Raising a 2-RDM bound without knowing the answer: 8 electrons in 8 orbitals of the molecule C=BN with its B–N bond stretched to 2.40 Å

The molecule CH₄BN (SMILES C=BN), with its B–N bond stretched from 1.36 to 2.40 Å. Its heavy atoms lie along z. Bond lengths in Å: C–B 1.39; C–H4 1.08. We keep 8 electrons in 8 localized RHF/cc-pVDZ orbitals, and freeze the other 14. Filled in the mean field: 1 = σ(C–H4), 2 = σ(B–N), 3 = py(N), 4 = πx(C–B). Empty: 5 = py(B), 6 = πx*(C–B), 7 = σ*(B–N), 8 = σ*(C–H4).

H = Σ h_pq E_pq + ½ Σ (pq|rs)(E_pq E_rs − δ_qr E_ps), where E_pq = a_p†a_q + b_p†b_q, and a and b annihilate up and down electrons. Our bounds are for this finite model, defined by these rounded integrals, with h_pq = h_qp, (pq|rs) = (qp|rs) = (rs|pq) and all others zero. Repulsion integrals under 8 were replaced by their mean field. All energies are in millihartree.
h11 = −2698, h22 = −2640, h33 = −2447, h44 = −2317, h55 = −2120, h66 = −2102, h77 = −2411, h88 = −1797, h12 = 15, h13 = 2, h15 = −16, h17 = 18, h18 = −190, h27 = 160, h28 = −15, h35 = 34, h46 = −76, h58 = 62, h78 = 30
(11|11) = 681, (11|22) = 166, (11|33) = 127, (11|44) = 382, (11|55) = 275, (11|66) = 372, (11|77) = 192, (11|88) = 635, (22|22) = 503, (22|33) = 454, (22|44) = 229, (22|55) = 315, (22|66) = 268, (22|77) = 484, (22|88) = 163, (33|33) = 628, (33|44) = 161, (33|55) = 217, (33|66) = 182, (33|77) = 419, (33|88) = 124, (44|44) = 432, (44|55) = 355, (44|66) = 423, (44|77) = 274, (44|88) = 378, (55|55) = 478, (55|66) = 388, (55|77) = 381, (55|88) = 269, (66|66) = 447, (66|77) = 323, (66|88) = 368, (77|77) = 517, (77|88) = 188, (88|88) = 646
(14|14) = 20, (15|15) = 18, (16|16) = 21, (18|18) = 151, (23|23) = 33, (25|25) = 20, (26|26) = 15, (27|27) = 162, (35|35) = 11, (37|37) = 19, (45|45) = 11, (46|46) = 117, (47|47) = 9, (48|48) = 13, (56|56) = 16, (57|57) = 34, (67|67) = 24, (68|68) = 16
(11|15) = 70, (11|17) = 19, (11|27) = 39, (11|35) = 13, (11|46) = 116, (11|58) = 8, (22|15) = −17, (22|17) = −10, (22|18) = 17, (22|27) = −72, (22|35) = −19, (22|46) = −60, (33|15) = −10, (33|17) = −9, (33|18) = 9, (33|27) = −162, (33|28) = 8, (33|35) = −57, (33|46) = −33, (33|78) = −8, (44|18) = 76, (44|27) = 68, (44|35) = 17, (44|46) = 41, (44|58) = 12, (55|15) = −28, (55|18) = 40, (55|27) = 98, (55|35) = 24, (55|46) = −63, (66|18) = 79, (66|27) = 84, (66|35) = 18, (66|46) = 15, (66|58) = 15, (77|15) = −23, (77|17) = −10, (77|18) = 23, (77|27) = −18, (77|35) = −10, (77|46) = −77, (88|15) = 63, (88|17) = 17, (88|18) = −9, (88|27) = 38, (88|35) = 12, (88|46) = 117
(14|16) = 19, (14|48) = 14, (14|68) = 15, (15|27) = −8, (15|46) = 28, (16|48) = 14, (16|68) = 16, (17|46) = 8, (18|27) = 8, (18|46) = 38, (18|58) = 25, (23|37) = −21, (23|57) = 11, (24|26) = −8, (24|67) = −11, (25|57) = 25, (26|47) = −10, (26|67) = 18, (27|35) = 33, (27|46) = −26, (45|56) = −11, (46|58) = 8, (47|67) = −14, (48|68) = 14

We want a good lower bound on the energy E of the lowest singlet, and will compare with a trial state only at the end. The variational 2-RDM (two-electron reduced density matrix) lower bound, or bootstrap, is a semidefinite program. Its unknowns are the one- and two-body moments (expectation values), and it minimizes ⟨H⟩ under conditions that the true state meets. The moments that it finds, the minimizer, need not be those of any state. They can be taken real, and averaged over spin rotations and the changes of orbitals' signs that leave H unchanged. We start with the sum rules ⟨N⟩ = 8, ⟨E_pq N⟩ = 8⟨E_pq⟩ and ⟨S²⟩ = 0, and with ⟨O†O⟩ ≥ 0 for every O that removes two electrons (the P condition), adds two (Q) or moves one (G). At each step we try further conditions, going on to larger ones, up to a limit, if none gains much. We shortlist them by their results, and from that list keep the cheapest that gains at least three quarters as much as the best.

For orbital 1, say, α1 = a1†a1, β1 = b1†b1, α1′ = 1 − α1, n1 = E11, m1 = 2 − n1, S1 is its spin, and z1, s1 and d1 project on zero, single and double occupation. Numbers are computed in floating point unless they are called proved. Proved bounds are rounded outwards. Unproved energies and gains can be off by 1 in their last digit, as we round them so that they add up. Working uses the printed numbers, an expectation value given without working uses the unrounded moments, and a 0 may be a small number rounded.

Step 1. P, Q and G give −12087.863. We show a few of the moments, rounded, in units of 10⁻⁴.
moment | meaning | minimizer
n7 | electrons in σ*(B–N) | 1295
m2 | holes in σ(B–N) | 1250
m4 | holes in πx(C–B) | 838
m2n7 | holes in σ(B–N) times electrons in σ*(B–N) | 2335
m4n6 | holes in πx(C–B) times electrons in πx*(C–B) | 1524
m2m4 | holes in σ(B–N) times holes in πx(C–B) | 609
S3·S5 | spin correlation of py(N) and py(B) | −221
S2·S7 | spin correlation of σ(B–N) and σ*(B–N) | −119
S2·S4 | spin correlation of σ(B–N) and πx(C–B) | −59
E72² | a pair from σ(B–N) to σ*(B–N) | −4320
E64² | a pair from πx(C–B) to πx*(C–B) | −3512
E72E53 | electrons from σ(B–N) to σ*(B–N) and from py(N) to py(B) | −2475

Erdahl's T1 condition is ⟨O†O + OO†⟩ ≥ 0 for any sum O of products of three annihilators. The three-body terms cancel. T2 is like T1, but for products of a creator followed by two annihilators. The negative eigenvalues of the whole T1 matrix, over spin orbitals, add up to −3891 in those units, with most weight on products of the orbitals 267 (11%), 345 (7%), 148 (7%) and 246 (4%). Those of T2 add up to −19184, led by 4†27 (3%), 6†46 (3%), 2†27 (2%) and 7†27 (2%).

To find the numbered tests, we scan thousands of simple inequalities at the minimizer, and pick a few that it breaks, favouring short ones with a large estimated gain.

(1) X = β4′ + α7 − α2′ takes integer values, so X(X − 1) ≥ 0.
⟨½X(X − 1)⟩ = ⟨α2′ − α2′β4′ − α2′α7 + β4′α7⟩ = 625 − 172 − 623 + 111 = −59, which is impossible.

(2) The spin of σ(C–H4) can't pair fully with πx(C–B) and py(B) at once. They have spin j ≤ 1, and its product with a spin ½ is at least −(j + 1)/2. So S1·(S4 + S5) ≥ −s1.
⟨s1 + S1·S4 + S1·S5⟩ = 22 + (−18) + (−35) = −31, which is impossible.

T2′ extends T2 by letting each of its two squares add its own single annihilators, on any of the same orbitals, to O. Braces limit O to some orbitals. Three sets in braces give the orbitals for each of O's three factors. Doublet or quartet limits O to that spin. We can ask that a few orbitals have a positive reduced density matrix, with only the electron numbers and spins that the other orbitals can complete. Its higher moments are new unknowns, shared with any other condition on those orbitals.
A condition's cost is its number of Lagrange multipliers: one for an equation or inequality, and r(r + 1)/2 for each spin block with r rows, which makes 6304 for P, Q and G. Its least eigenvalue is that of its matrix at the current minimizer, in the moments' units, with a row for each distinct product of operators. Its gain is the rise in the bound when we add it and solve again. A density matrix has a row for each allowed state. Higher moments are chosen to make the least eigenvalue as large as possible, even where kept conditions share them.
To search for good orbitals for a type of condition, we estimate the gains of many choices, solve with up to three of the most promising, and list the best. Other candidates may just take the orbitals of a numbered test. In all we solve with 13 conditions, and list 9.
condition | cost | least eigenvalue | gain
(2) alone | 1 | – | 0.178
(1) alone | 1 | – | 0.138
T1 on {1,5,8} | 37 | −18 | 0.344
T2′ on {1,3} | 81 | −40 | 0.141
density matrix of {1,4,5} | 105 | −1.1 | 0.201
density matrix of {2,4,7} | 105 | −6.2 | 0.342
T1 on {2,4}{6,7}{2,4,6,7} | 146 | −135 | 1.533
quartet T2 on {2,4,6,7} | 300 | −106 | 2.002
T2 on {2,4,6}†{2,7}{2,6,7} | 345 | −111 | 1.300
We keep T1 on {2,4}{6,7}{2,4,6,7}, and the bound rises to −12086.330.

Step 2. From here on we mostly pick moments that have changed a lot, or that a test below depends on.
moment | meaning | last minimizer | minimizer
m2n6 | holes in σ(B–N) times electrons in πx*(C–B) | 585 | 137
S1·S4 | spin correlation of σ(C–H4) and πx(C–B) | −18 | −23
S1·S5 | spin correlation of σ(C–H4) and py(B) | −35 | −36
S7·S8 | spin correlation of σ*(B–N) and σ*(C–H4) | 6 | −21
E72 | an electron from σ(B–N) to σ*(B–N) | 97 | 77

The negative eigenvalues of T1 add up to −3150, led by 148 (10%), 245 (9%), 367 (9%) and 356 (4%). Those of T2 add up to −15357, led by 6†25 (2%), 2†36 (2%), 6†18 (2%) and 6†46 (2%).

(3) This tests the amplitude for moving two electrons from πx(C–B) and py(B) to σ(C–H4) and πx*(C–B) with the T2 operators u = b1†a1a4, v = b6†a1a8 and w = b5†a1a6, writing (u,v) for ⟨u†v + vu†⟩.
(u,u) = ⟨α1β1′α4 + α1′β1α4′⟩ = ⟨β1′ − α1′β1′ + α1′α4′ − β1′α4′⟩ = 113 − 100 + 40 − 55 = −2, which is already impossible
(v,v) = ⟨α1β6′α8 + α1′β6α8′⟩ = ⟨α8 + α1′β6 − α1′α8 − β6α8⟩ = 105 + 42 − 102 − 57 = −12, which is already impossible
(w,w) = ⟨α1β5′α6 + α1′β5α6′⟩ = ⟨α6 + α1′β5 − α1′α6 − β5α6⟩ = 369 + 47 − 39 − 44 = 333
(u,v) = ⟨−a8†b1†b6a4⟩ = 10
(u,w) = ⟨−a6†b1†b5a4⟩ = −89
(v,w) = ⟨−a8†b5†b6a6⟩ = 3
For O = 5u − 2v + w, (O,O) = 25(−2) + 4(−12) + 333 − 20(10) + 10(−89) − 4(3) = −867, which is impossible.

(4) The spin of σ*(C–H4) can't pair fully with py(N), πx*(C–B) and σ*(B–N) at once. They have spin j ≤ 3/2. So S8·(S3 + S6 + S7) ≥ −(5/4) s8.
⟨(5/4) s8 + S3·S8 + S6·S8 + S7·S8⟩ = (5/4)(17) + (−25) + (−14) + (−21) ≈ −39, which is impossible.

(5) The spin of py(B) can couple to σ(C–H4) only while that holds one electron, and S1·S5 is −¾ in a singlet and ¼ in a triplet. So S1·S5 ≥ −¾ s1.
⟨¾ s1 + S1·S5⟩ = ¾(27) + (−36) = −15.75, which is impossible.

We solve with 15 conditions, and list 10.
condition | cost | least eigenvalue | gain
(3) alone | 1 | – | 0.523
(4) alone | 1 | – | 0.081
(3) with any coefficients | 6 | −30 | 0.546
density matrix of {1,5} | 15 | −2.6 | 0.081
(5) for every choice of orbitals | 56 | – | 0.106
T1 on {8}{4,6}{1,5,7,8} | 126 | −51 | 1.686
T1 on {1,4,6,8} | 220 | −39 | 1.034
quartet T2 on {1,4,5,6} | 300 | −41 | 0.870
T2′ on {1,5,8} | 606 | −45 | 0.747
T2 on {1,5,7,8}†{1,5}{4,6} | 664 | −47 | 1.467
We keep T1 on {8}{4,6}{1,5,7,8}, and the bound rises to −12084.644.

Step 3.
moment | meaning | last minimizer | minimizer
n6 | electrons in πx*(C–B) | 738 | 711
m2n6 | holes in σ(B–N) times electrons in πx*(C–B) | 137 | 124
m4n8 | holes in πx(C–B) times electrons in σ*(C–H4) | 248 | 130
n5n8 | electrons in py(B) times electrons in σ*(C–H4) | 220 | 96
E85 | an electron from py(B) to σ*(C–H4) | −38 | −97

The negative eigenvalues of T1 add up to −1944, led by 245 (10%), 367 (9%), 148 (5%) and 158 (5%). Those of T2 add up to −10371, led by 6†25 (3%), 6†46 (3%), 2†27 (2%) and 5†67 (2%).

(6) X = β4′ + α7 − α2′ − β6 takes integer values, so X(X − 1) ≥ 0.
⟨½X(X − 1)⟩ = ⟨α2′ + β6 − α2′β4′ + α2′β6 − α2′α7 − β4′β6 + β4′α7 − β6α7⟩ = 615 + 355 − 63 + 28 − 609 − 351 + 64 − 68 = −29, which is impossible.

We solve with 13 conditions, and list 8.
condition | cost | least eigenvalue | gain
(6) alone | 1 | – | 0.219
density matrix of {1,5,8} | 105 | −1.1 | 0.429
quartet T2 on {2,4,6,7} | 300 | −27 | 0.490
T2′ on {1,5,8} | 606 | −9.3 | 0.228
T2 on {1,5,7,8}†{1,5}{4,6} | 664 | −20 | 0.287
T2 on {2,4,6,7}†{2,4}{6,7} | 664 | −24 | 0.394
T1 on {1,4,5}{1,6,8}{4,5,6,8} | 721 | −32 | 1.290
density matrix of {2,4,6,7} | 945 | −0.87 | 1.056
We keep T1 on {1,4,5}{1,6,8}{4,5,6,8}, and the bound rises to −12083.354.

Step 4.
moment | meaning | last minimizer | minimizer
d6 | πx*(C–B) doubly occupied | 310 | 307
m3 | holes in py(N) | 411 | 372
m4n6 | holes in πx(C–B) times electrons in πx*(C–B) | 1371 | 1376
S5·S6 | spin correlation of py(B) and πx*(C–B) | 21 | 6
E74² | a pair from πx(C–B) to σ*(B–N) | −3 | −241

The negative eigenvalues of T1 add up to −1905, led by 245 (10%), 367 (8%), 148 (5%) and 247 (4%). Those of T2 add up to −9361, led by 6†46 (3%), 2†27 (2%), 7†45 (2%) and 6†25 (2%).

(7) X = m4 − n6, or 2 less the electrons in πx(C–B) and πx*(C–B), takes integer values, so X² ≥ X.
⟨X⟩ = ⟨m4 − n6⟩ = 793 − 713 = 80
⟨X²⟩ = ⟨m4 + n6 + 2 z4 + 2 d6 − 2 m4n6⟩ = 793 + 713 + 2(342) + 2(307) − 2(1376) = 52
⟨½X(X − 1)⟩ = ½(52) − ½(80) = −14, which is impossible.

We solve with 12 conditions, and list 7.
condition | cost | least eigenvalue | gain
(7) alone | 1 | – | 0.044
quartet T2 on {2,4,6,7} | 300 | −22 | 0.349
T2′ on {1,3,5} | 606 | −5.9 | 0.026
T1 on {1,2,5,7,8} | 875 | −29 | 0.413
density matrix of {2,4,6,7} | 945 | −0.80 | 0.906
T1 on {1,2,7}{2,3,7}{1,2,5,7,8} | 1171 | −27 | 0.403
T2 on {1,2,4,6}†{2,7}{2,4,6} | 1200 | −23 | 0.269
We keep the density matrix of {2,4,6,7}, and the bound rises to −12082.448.

Step 5.
moment | meaning | last minimizer | minimizer
m1 | holes in σ(C–H4) | 215 | 212
m4 | holes in πx(C–B) | 793 | 748
S2·S8 | spin correlation of σ(B–N) and σ*(C–H4) | 15 | −1
S3·S4 | spin correlation of py(N) and πx(C–B) | −18 | −1
E72² | a pair from σ(B–N) to σ*(B–N) | −4262 | −4275

The negative eigenvalues of T1 add up to −1931, led by 245 (9%), 367 (6%), 138 (4%) and 148 (4%). Those of T2 add up to −8489, led by 7†45 (3%), 5†67 (2%), 4†37 (2%) and 2†17 (2%).

(8) This tests the amplitude for moving an electron from py(B) to σ*(C–H4) with the T2 operators u = b1†a1a5, v = b1†a1a8, w = b1†a1a7 and x = b4†a1a6.
(u,u) = ⟨α1β1′α5 + α1′β1α5′⟩ = ⟨α1′ − α1′β1′ − α1′α5 + β1′α5⟩ = 106 − 87 − 38 + 25 = 6
(v,v) = ⟨α1β1′α8 + α1′β1α8′⟩ = ⟨α1′ − α1′β1′ − α1′α8 + β1′α8⟩ = 106 − 87 − 87 + 84 = 16
(w,w) = ⟨α1β1′α7 + α1′β1α7′⟩ = ⟨α1′ − α1′β1′ − α1′α7 + β1′α7⟩ = 106 − 87 − 65 + 59 = 13
(x,x) = ⟨α1β4′α6 + α1′β4α6′⟩ = ⟨α1′ − α1′β4′ − α1′α6 + β4′α6⟩ = 106 − 34 − 25 + 325 = 372
(u,v) = ⟨−a8†a5α1′ + a8†a5β1′⟩ = −(−7) + (−15) = −8
(u,w) = ⟨−a7†a5α1′ + a7†a5β1′⟩ = −15 + 9 = −6
(u,x) = ⟨−a6†b1†b4a5⟩ = −2
(v,w) = ⟨−a8†a7α1′ + a8†a7β1′⟩ = −5 + 0 = −5
(v,x) = ⟨−a8†b4†b1a6⟩ = 61
(w,x) = ⟨−a7†b4†b1a6⟩ = −2
For O = 9u + 8v + 5w − x, (O,O) = 81(6) + 64(16) + 25(13) + 372 + 144(−8) + 90(−6) − 18(−2) + 80(−5) − 16(61) − 10(−2) = −805, which is impossible.

(9) X = n5 + n6 − m4, the electrons in πx(C–B), py(B) and πx*(C–B) less 2, takes integer values, so X² ≥ X.
⟨X⟩ = ⟨n5 + n6 − m4⟩ = 360 + 721 − 748 = 333
⟨X²⟩ = ⟨m4 + n5 + n6 + 2 z4 + 2 d5 + 2 d6 − 2 m4n5 − 2 m4n6 + 2 n5n6⟩ = 748 + 360 + 721 + 2(319) + 2(29) + 2(306) − 2(227) − 2(1334) + 2(139) = 293
⟨½X(X − 1)⟩ = ½(293) − ½(333) = −20, which is impossible.

We solve with 21 conditions, and list 12. From a long list like this one we also drop some at random, but never the best of all.
condition | cost | least eigenvalue | gain
(8) alone | 1 | – | 0.021
(9) alone | 1 | – | 0.020
density matrix of {4,5,6} | 105 | −0.42 | 0.047
T2 on {1,4}†{1}{5,6,7,8} | 172 | −5.0 | 0.026
quartet T2 on {1,4,5,6} | 300 | −7.7 | 0.112
T2′ on {2,5,7} | 606 | −7.3 | 0.020
T1 on {1,3,5,7,8} | 875 | −18 | 0.224
quartet T2 on {1,4,5,6,8} | 1275 | −11 | 0.262
T2 on {1,5,7,8}†{4,6}{1,5,8} | 1476 | −17 | 0.458
density matrices of {1,2,5,7} and {2,3,5,7} | 1890 | −0.98 | 0.608
T1 on {1,2,3,5,7,8} | 2695 | −35 | 0.543
T2′ on {1,2,3,5,7}†{2,3,7}{2,5,7} | 3705 | −41 | 0.299
We keep T2 on {1,5,7,8}†{4,6}{1,5,8}, and the bound rises to −12081.990.

Step 6.
moment | meaning | last minimizer | minimizer
n5 | electrons in py(B) | 360 | 350
n5n6 | electrons in py(B) times electrons in πx*(C–B) | 139 | 157
S1·S3 | spin correlation of σ(C–H4) and py(N) | 9 | −3
S1·S7 | spin correlation of σ(C–H4) and σ*(B–N) | −9 | −24
E64E15 | electrons from πx(C–B) to πx*(C–B) and from py(B) to σ(C–H4) | 215 | 201

The negative eigenvalues of T1 add up to −1721, led by 245 (10%), 367 (5%), 357 (4%) and 246 (4%). Those of T2 add up to −7468, led by 5†67 (3%), 7†45 (3%), 4†37 (2%) and 6†25 (2%).

(10) This tests the amplitude for moving a pair from py(B) to πx*(C–B) with the T2 operators u = a6†a3a5, v = b3†a3b4, w = a4†a1a3 and x = b5†a3b6.
(u,u) = ⟨α3α5α6′ + α3′α5′α6⟩ = ⟨α5 − α3′α5 + α3′α6 − α5α6⟩ = 175 − 155 + 28 − 42 = 6
(v,v) = ⟨α3β3′β4 + α3′β3β4′⟩ = ⟨β3′ − α3′β3′ + α3′β4′ − β3′β4′⟩ = 167 − 14 + 39 − 42 = 150
(w,w) = ⟨α1α3α4′ + α1′α3′α4⟩ = ⟨α4′ + α1′α3′ − α1′α4′ − α3′α4′⟩ = 363 + 20 − 17 − 42 = 324
(x,x) = ⟨α3β5′β6 + α3′β5β6′⟩ = ⟨β6 + α3′β5 − α3′β6 − β5β6⟩ = 354 + 12 − 27 − 42 = 297
(u,v) = ⟨a6†b4†b3a5⟩ = −28
(u,w) = ⟨−a1†a6†a5a4⟩ = 49
(u,x) = ⟨a6†b6†b5a5⟩ = 50
(v,w) = ⟨−a4†b4†b3a1⟩ = −4
(v,x) = ⟨b3†b6†b5b4⟩ = 33
(w,x) = ⟨−a4†b6†b5a1⟩ = 4
For O = 7u + v − w − x, (O,O) = 49(6) + 150 + 324 + 297 + 14(−28) − 14(49) − 14(50) − 2(−4) − 2(33) + 2(4) = −763, which is impossible.

We solve with 9 conditions, and list 6.
condition | cost | least eigenvalue | gain
(10) alone | 1 | – | 0.047
T2′ on {3,5,6} | 606 | −7.3 | 0.016
T2 on {3,4,5,6}†{3}{1,4,5,6} | 664 | −31 | 0.108
density matrices of {1,2,5,7} and {2,3,5,7} | 1890 | −0.95 | 0.492
quartet T2 on {1,2,3,5,7,8} | 4095 | −30 | 0.389
T1 on {2,3,4}{5,6,7,8}{1,3,4,6,7} | 5058 | −25 | 0.284
We keep the density matrices of {1,2,5,7} and {2,3,5,7}, and the bound rises to −12081.498.

We stop here, as the conditions' gains have become small next to their total so far.

How much is still missing? The bound has risen by 6.365, while the sum of T2's negative eigenvalues, in units of 10⁻³, has gone from −1918 to −607. But that sum can't see what T2 itself misses, so a small one doesn't mean a small gap. To know, we need an upper bound.
A configuration lists the number of electrons in each orbital. The upper bound comes from a trial state, here the lowest singlet eigenvector, at −12078.505. Its main configurations, with their weights rounded down, are 22220000 88.3%, 20220020 4.8%, 22200200 2.7%, 21121010 1.0%, 22121000 0.81%, 02220002 0.64%. So the gap was 9.358 and is now 2.993, with 68% of it closed.

These six additions cost 5304. Leaving out each addition in turn would lose 0.000, 0.003, 0.812, 0.536, 0.342 and 0.492. So T1 on {2,4}{6,7}{2,4,6,7} could now be dropped. For comparison, P, Q and G would leave 2.714 with all of T1 at a cost of 15792, or 0.317 with all of T2′ at a cost of 164856.

For the conditions that we kept, the Lagrange multipliers write H as a constant plus terms with nonnegative expectation values (a sum-of-squares certificate, too long to print). Rounding them and the trial state, checking in exact arithmetic and rounding the result outwards proves −12081.499 ≤ E ≤ −12078.505.
Evaluating the certificate in the trial state shows where the remaining gap is, rounded so as to add up: 0.177 in P, 0.194 in Q, 1.546 in G, 0.025 in T1 on {8}{4,6}{1,5,7,8}, 0.209 in T1 on {1,4,5}{1,6,8}{4,5,6,8}, 0.248 in the density matrix of {2,4,6,7}, 0.263 in T2 on {1,5,7,8}†{4,6}{1,5,8} and 0.331 in the density matrices of {1,2,5,7} and {2,3,5,7}. The other condition has under 0.001.